The order of the levels of a Woods–Saxon model of the protons in ²²⁶Ra

In the continuum in three dimensions, H = −21∇² + V(r), in MeV and fm, with V(r) = −58/(1 + e^(1.5(r − 7.7))). The spin–orbit term −0.7(ℓ·s)V′/r is added, and so is the field of a uniformly charged ball of radius 7.7, which is 125/r outside it. The parameters are round model values. A level's label starts with its number of radial nodes plus one. In what order do the bound levels come, as 88 spin-½ particles fill them, and how short a proof does each step have?

Bounds are rounded outwards (lower ones down, upper ones up), and each staircase's heights away from the curve that it bounds, sometimes with an extra margin. Gaps between levels come from the printed numbers.

At a fixed energy ε, the reduced radial function obeys w″ = Qw, with Q = ℓ(ℓ + 1)/r² + (U − ε)/21 and U the whole potential. By Sturm's theorem its zeros count the sector's levels below ε, and raising Q can only remove zeros. So a staircase above Q can prove that one level is below ε, and a staircase below Q that the next is above. The table lists consecutive levels from a validated integration, leaving out the deepest, with the running number of states. It then gives the gap to the next level, between the middles of their intervals and relative to the lower one's binding energy, a separating ε, and the fewest steps found for the two staircases, with at most 60 each and round radii.

level | E between | states | gap | ε | steps
1g9/2 | −14.69 and −14.68 | 50 | 22% | −13 | 16 + 12
1g7/2 | −11.40 and −11.39 | 58 | 17% | −10.4 | 26 + 45
2d5/2 | −9.453 and −9.452 | 64 | 5.9% | – | none found
1h11/2 | −8.893 and −8.892 | 76 | 13% | – | none found
2d3/2 | −7.745 and −7.744 | 80 | 7.4% | – | none found
3s1/2 | −7.170 and −7.169 | 82 | 42% | −6 | 14 + 12
1h9/2 | −4.129 and −4.128 | 92 | 29% | – | none found
2f7/2 | −2.927 and −2.926 | 100 | 9.3% | – | none found
1i13/2 | −2.654 and −2.653 | 114 | 93% | −1.4 | 23 + 40
2f5/2 | −0.1817 and −0.1816 | 120 | – | – | –
In this model the 88 particles leave four places free in 1h9/2.

Two of these pairs of staircases are written out below. On a step of height ±k², let a be k times its length. Then y = w′/w becomes k(y + k tanh a)/(k + y tanh a) for +k², and k(y − k tan a)/(k + y tan a) for −k². w starts at zero, and the last step adds a zero if it's entered with y < −k. A wall is an infinitely high step, which starts w at zero or ends the count. Each row gives the radius where a step ends, its height (proved in interval arithmetic), a, the new y and the zeros so far. The proof itself uses unrounded a and y.

For 1g9/2 < −13, ℓ = 4 and ℓ·s = 2, and a staircase above Q must give at least one zero:
r | height | a | y | zeros
2.4 | wall | – | ∞ | 0
3.3 | 2.452 | 1.409 | 1.765 | 0
3.9 | 0.784 | 0.5313 | 1.115 | 0
4.3 | 0.237 | 0.1947 | 0.8390 | 0
4.7 | −0.013 | 0.04561 | 0.6242 | 0
5 | −0.204 | 0.1355 | 0.4734 | 0
5.3 | −0.318 | 0.1692 | 0.3298 | 0
5.7 | −0.409 | 0.2558 | 0.1432 | 0
6.5 | −0.494 | 0.5623 | −0.2656 | 0
6.8 | −0.423 | 0.1951 | −0.4287 | 0
7.1 | −0.284 | 0.1599 | −0.5914 | 0
7.4 | −0.086 | 0.08798 | −0.7508 | 0
7.7 | 0.161 | 0.1204 | −0.9057 | 0
8.1 | 0.517 | 0.2876 | −1.088 | 0
8.8 | 1.02 | 0.7070 | −1.376 | 0
∞ | 1.32 | – | k ≈ 1.149 | 1

For 1g7/2 > −13, ℓ = 4 and ℓ·s = −5/2, and a staircase below Q must give no zeros:
r | height | a | y | zeros
3 | 1.184 | 3.264 | 1.091 | 0
3.6 | 0.485 | 0.4179 | 0.8439 | 0
4 | 0.18 | 0.1697 | 0.6859 | 0
4.4 | −0.046 | 0.08579 | 0.5235 | 0
4.7 | −0.175 | 0.1255 | 0.4065 | 0
5.1 | −0.302 | 0.2198 | 0.2435 | 0
6.4 | −0.393 | 0.8150 | −0.2986 | 0
6.7 | −0.295 | 0.1629 | −0.4264 | 0
7 | −0.166 | 0.1222 | −0.5467 | 0
7.3 | 0.02 | 0.04243 | −0.6468 | 0
7.7 | 0.25 | 0.2000 | −0.7360 | 0
∞ | 0.583 | – | k ≈ 0.7635 | 0

For 3s1/2 < −6, ℓ = 0 and ℓ·s = 0, and a staircase above Q must give at least three zeros:
r | height | a | y | zeros
3.5 | −1.31 | 4.006 | 0.9767 | 1
5.7 | −1.39 | 2.594 | 3.430 | 2
6.3 | −1.27 | 0.6762 | 0.7338 | 2
6.6 | −1.15 | 0.3217 | 0.3065 | 2
6.8 | −1.04 | 0.2040 | 0.08994 | 2
7 | −0.91 | 0.1908 | −0.09262 | 2
7.2 | −0.76 | 0.1744 | −0.2509 | 2
7.3 | −0.68 | 0.08246 | −0.3273 | 2
7.5 | −0.5 | 0.1414 | −0.4581 | 2
7.7 | −0.32 | 0.1131 | −0.5753 | 2
7.9 | −0.13 | 0.07211 | −0.6797 | 2
8.3 | 0.21 | 0.1833 | −0.8161 | 2
8.7 | 0.47 | 0.2742 | −0.9283 | 2
∞ | 0.82 | – | k ≈ 0.9055 | 3

For 1h9/2 > −6, ℓ = 5 and ℓ·s = −3, and a staircase below Q must give no zeros:
r | height | a | y | zeros
3.5 | 1.062 | 3.607 | 1.032 | 0
4.1 | 0.38 | 0.3699 | 0.7851 | 0
4.5 | 0.071 | 0.1066 | 0.6195 | 0
4.9 | −0.158 | 0.1590 | 0.4447 | 0
5.3 | −0.316 | 0.2249 | 0.2677 | 0
6.6 | −0.422 | 0.8445 | −0.3167 | 0
7 | −0.289 | 0.2150 | −0.4983 | 0
7.4 | −0.07 | 0.1058 | −0.6580 | 0
7.8 | 0.229 | 0.1914 | −0.7670 | 0
8.6 | 0.541 | 0.5884 | −0.8426 | 0
12.5 | 0.952 | 3.805 | 0.9626 | 0
∞ | 0.285 | – | k ≈ 0.5339 | 0